The Hartree–Fock weight in HBS, from energy moments

HBS is linear, in the order H–B–S along z. It has B–H = 1.19 Å and B–S = 1.61 Å. Ĥ is the Coulomb Hamiltonian of 10 electrons (12 more are frozen) in 9 orbitals: 5σ² 6σ² 7σ² 2π⁴ of Hartree–Fock (RHF) in cc-pVDZ, and the 4 virtual combinations closest to the STO-3G space. Its rounded integrals define a finite-basis problem, not the continuum one. Energies are in mEh, with totals counted from E(RHF) = −422.815 Eh. The Fock levels are 5σ −968 (71% on S), 6σ −656 (48% on B), 7σ −517 (71% on S), 2π −400 (75% on S), 3π 206 (76% on B), 8σ 428 (49% on B) and 9σ 838 (51% on B). Percentages are uncertified weights of orbitals on atoms and, below, of vectors in excitations i → a of the RHF determinant (only the largest are listed).

ψ is the lowest of 1436 ¹A₁ states (in C₂v), with energy E₀. Bound w = |⟨Φ|ψ⟩|², for the RHF determinant Φ, from its Lanczos coefficients a_k (diagonal) and b_k, which encode its energy moments, and a sharp floor under the second level. Bounds are rounded outwards. Widths are taken from the printed bounds; other table entries, intermediate steps and diagnostics use unrounded values.

As exceptions, (V/D)², the share of the variance and the share of the slack come from the printed numbers.

The second ¹A₁ level (91% 2π → 3π), rounded down, is β = 199. A verified Cholesky factorization of Ĥ − β plus a rank-one term proves that only ψ lies below it (this step needs the whole matrix, and is not timed below). So w is Φ's whole weight below 199. These are the heaviest excitations in ψ, each with the norm V and mean energy D of its part of ĤΦ, and the first-order weight (V/D)² (all uncertified):
excitation | coupling V | energy D | (V/D)² | weight in ψ
2π² → 3π² | 169 | 1026 | 0.027 | 0.028
7σ 2π → 3π 8σ | 110 | 1298 | 0.0072 | 0.0060
2π → 3π | 0 | – | 0 | 0.0058
7σ 2π → 3π 9σ | 120 | 1725 | 0.0048 | 0.0037
5σ 2π → 3π 8σ | 79 | 1723 | 0.0021 | 0.0030

Their V² make up 52% of the variance, b₁² = 342.54². With a₁ = 0, Cantelli's inequality gives w ≥ 199²/(199² + 342.54²) ≈ 0.252. Next, a₂ = 1679.86, so the Ritz values are 839.93 ∓ √(839.93² + 342.54²) = −67.16 and 1747.02. As E₀ is below the first, averaging (Ĥ − 1747.02)² in Φ gives w ≤ (342.54² + 1747.02²)/1814.18² ≈ 0.963 (Gauss). For the other side, the pivots of the Lanczos matrix minus β start from d₁ = −199, with d₂ = 1679.86 − 199 + 342.54²/199 = 2070.5. Closing the chain with a* = β + b₂²/d₂ = 199 + 778.27²/2070.5 = 491.5 makes β an eigenvalue, with the levels −137.4, 199 and 2109.8 (Gauss–Radau) and the lowest eigenvector (1, −0.4010, 0.4963). No spectrum with these moments has less weight below β (Chebyshev–Markov–Stieltjes), so w ≥ 1/(1 + 0.4010² + 0.4963²) ≈ 0.710.

Repeating this for 10 steps (8 ms to find a_k and b_k), the lowest levels also enclose E₀ (Lehmann, Ritz). The last column uses the uncertified w = 0.93185:
k | a_k | b_k | d_k | a* | E₀ ≥ | E₀ ≤ | w ≥ | w ≤ | width/(1 − w)
1 | 0 | 343 | −199 | −391 | −589.7 | 0 | 0.252 | 1 | 11
2 | 1680 | 778 | 2070 | 492 | −137.4 | −67.1 | 0.710 | 0.963 | 3.7
3 | 2668 | 1401 | 2176 | 1101 | −95.1 | −76.4 | 0.858 | 0.949 | 1.3
4 | 3292 | 1750 | 2192 | 1596 | −86.3 | −79.3 | 0.901 | 0.942 | 0.60
5 | 3976 | 1950 | 2380 | 1796 | −83.4 | −80.5 | 0.918 | 0.938 | 0.29
6 | 4292 | 2214 | 2495 | 2163 | −82.4 | −81.0 | 0.925 | 0.936 | 0.16
7 | 4866 | 2671 | 2703 | 2838 | −81.97 | −81.28 | 0.9279 | 0.9340 | 0.090
8 | 6329 | 3221 | 3491 | 3172 | −81.78 | −81.40 | 0.9295 | 0.9331 | 0.053
9 | 6501 | 2798 | 3329 | 2551 | −81.67 | −81.48 | 0.9305 | 0.9326 | 0.031
10 | 4930 | 2133 | 2379 | 2110 | −81.614 | −81.526 | 0.9311 | 0.9322 | 0.016

At k = 3, 81% of the slack is in the lower bound, whose spectrum puts 0.11 at 199. The true second level has no weight, and the heaviest excited levels have 0.012 at 326 (74% 2π → 3π), 0.0082 at 696 (51% 2π² → 3π²) and 0.0066 at 1363 (35% 6σ² → 8σ²), uncertified. Lowering β to 59 or −25 would leave w ≥ 0.684 or 0.255. Knowing E₀ = −81.55 would give Eckart's w ≥ 199/280.55 ≈ 0.709, and Gordon's w ≤ 1/(1 + (81.55/342.54)²) ≈ 0.947, and then [0.899, 0.938] at k = 2, [0.922, 0.935] at k = 3 and [0.9279, 0.9331] at k = 4.

Varying B–S, with new orbitals each time:
B–S | b₁ | a₂ | b₂ | β | w ≥ (Cantelli) | w at k = 2 | w later | heaviest excitation
1.40 Å | 347 | 1855 | 816 | 289 | 0.409 | [0.809, 0.969] | [0.9446, 0.9482] at k = 6 | 2.4% 2π² → 3π²
1.61 Å | 343 | 1680 | 778 | 199 | 0.252 | [0.710, 0.963] | [0.9295, 0.9331] at k = 8 | 2.8% 2π² → 3π²
1.90 Å | 330 | 1462 | 746 | 102 | 0.087 | [0.501, 0.956] | [0.8947, 0.8985] at k = 11 | 2.9% 2π² → 3π²
2.20 Å | 300 | 1276 | 684 | 35 | 0.013 | [0.277, 0.953] | [0.8218, 0.8255] at k = 14 | 5.5% 2π → 3π
2.60 Å | 248 | 1196 | 555 | −5 | none | [0.115, 0.962] | [0.7087, 0.7133] at k = 19 | 12% 7σ 2π → 8σ 3π

So w falls at each step from 1.40 Å to 2.60 Å.